12 + 8 unequal charges on the sphere S² with the logarithmic repulsion −ln r

20 classical particles lie on the unit sphere in ℝ³: 12 of kind A with charge q = 1 and 8 of kind B with charge q = 2. A pair at chord distance r has the energy qq′ times −ln r. Enclose the lowest total energy E₀.

Bounds are rounded outwards (lower ones down, upper ones up). Unless stated otherwise, gaps come from the printed bounds.

With t = x·y = 1 − r²/2, two unit charges have f(t) = −½ ln(2 − 2t). The zonal polynomials of S² are P₁ = t, P₂ = (3t² − 1)/2, P₃ = (5t³ − 3t)/2, P₄ = (35t⁴ − 30t² + 3)/8, … By the addition theorem, Σ_ij z_i z_j P_k(t_ij) ≥ 0 for any weights z.

First take z = q. Then any h = Σ c_k P_k ≤ f with c₁, c₂, … ≥ 0 gives E₀ ≥ [784c₀ − 44h(1)]/2, as Σq = 28 and Σq² = 44. That is the Delsarte–Yudin problem for M = 196/11 ≈ 17.818 equal particles. If their low multipoles vanished, a particle's partners would have Σ t^j = M⟨t^j⟩ − 1, with the uniform average ⟨t^j⟩, that is −1, 4.9394, −1, 2.5636, −1, 1.5455, … The best h of degree m touches f at the nodes t of their Gauss or Radau rule, with weights w, and proves 22 Σ w f. The table uses the unrounded t and w.
m | t (w) | f(t) | lower bound
1 | −0.059 (16.82) | −0.3755 | −139.0
2 | −1 (4.15), 0.249 (12.66) | −0.6931, −0.2034 | −120.1
3 | −0.611 (8.21), 0.466 (8.61) | −0.5851, −0.03247 | −111.80
4 | −1 (1.78), −0.359 (8.29), 0.556 (6.75) | −0.6931, −0.5001, 0.05983 | −109.41
5 | −0.809 (4.2), −0.138 (7.06), 0.608 (5.56) | −0.6431, −0.4114, 0.1212 | −108.506
6 | −1 (0.72), −0.704 (4.37), −0.074 (6.44), 0.618 (5.29) | −0.6931, −0.6132, −0.3822, 0.1340 | −108.388

A single h touches f at the same t for all pairs, whatever their charges. Instead give pairs of the kinds a and b their own h_ab = c_ab + Σ G_k[a, b] P_k ≤ f. If the matrices G_k are positive semidefinite, each multipole term T_k = ½ Σ_ij q_i q_j G_k[a_i, a_j] P_k(t_ij) is nonnegative, and E is a constant plus Σ_pairs qq′(f − h_ab) + Σ T_k. A certificate of degree 4, checked in interval arithmetic, is
h_AA = −0.23065 + 0.6614 P₁ + 0.2817 P₂ + 0.1316 P₃ + 0.0488 P₄
h_AB = −0.23347 + 0.6446 P₁ + 0.2605 P₂ + 0.1088 P₃ + 0.0332 P₄
h_BB = −0.23817 + 0.6283 P₁ + 0.2409 P₂ + 0.0903 P₃ + 0.0226 P₄
The G_k pass an exact positivity test, with determinants 4.8×10⁻⁵, 1.3×10⁻⁶, 4.6×10⁻⁵, 6.4×10⁻⁷. The constant is qq′c_ab for each pair, less ½q² Σ_k G_k[a, a] for each particle:
E₀ ≥ 66 × (−0.23065) + 192 × (−0.23347) + 112 × (−0.23817) − 6 × 1.1235 − 16 × 0.9821 = −109.17878.

Semidefinite programs give the best certificates. The middle columns are the dual optimum's nearest shell with at least 0.05 partners, as t (partners), and are uncertified.
degree | A around A | A around B | B around B | lower bound | seconds
1 | −0.015 (11) | −0.054 (12) | −0.095 (7) | −138.9 | 0.07
2 | 0.311 (8.86) | 0.256 (8.56) | 0.197 (5.55) | −119.9 | 0.1
4 | 0.649 (5.25) | 0.562 (3.95) | 0.47 (3.53) | −109.16 | 0.2
5 | 0.72 (3.93) | 0.612 (3.35) | 0.499 (3.12) | −108.143 | 0.2
7 | 0.754 (2.69) | 0.633 (3.73) | 0.491 (2.67) | −107.8731 | 0.3
12 | 0.752 (2.6) | 0.641 (3.64) | 0.513 (2.38) | −107.8158 | 0.6
20 | 0.753 (2.17) | 0.64 (4.14) | 0.512 (1.98) | −107.8150 | 1.2

The best of 800 numerical descents (point group C2v) has its nearest pairs in these ranges (up to four in a row).
pairs | t (partners) | energy of all such pairs
A around A | 0.77 to 0.72 (2.17), 0.25 (0.17), 0.17 to 0.06 (2.5), −0.15 to −0.17 (2.33) | −19.99315
A around B | 0.66 to 0.64 (4.25), 0.13 (0.5), 0.04 to −0.01 (3), −0.28 to −0.33 (0.75) | −47.33294
B around B | 0.53 to 0.5 (1.75), 0.002 to −0.04 (2), −0.15 (0.5), −0.48 (1) | −40.47538
So −107.8150 ≤ E₀ ≤ −107.8014. Relative to the correlation energy (the 36.34 saved over random positions), the gap is 1.6% with a single h of degree 6, and with matrices 86% at degree 1, 33% at 2, 3.7% at 4, 0.94% at 5, 0.20% at 7, 0.040% at 12 and 0.037% at 20.

From unrounded values, the last gap comes from f − h on AA pairs (20%), f − h on AB pairs (17%), T₈ (11%), f − h on BB pairs (9%) and other terms, each no larger (43% in all). In the degree-20 certificate, the top eigenvectors of G₁, G₂, …, times the charges, weight a B 1.93, 1.78, 1.56, 1.25, 0.86, 0.36 times as much as an A, against the charge ratio 2.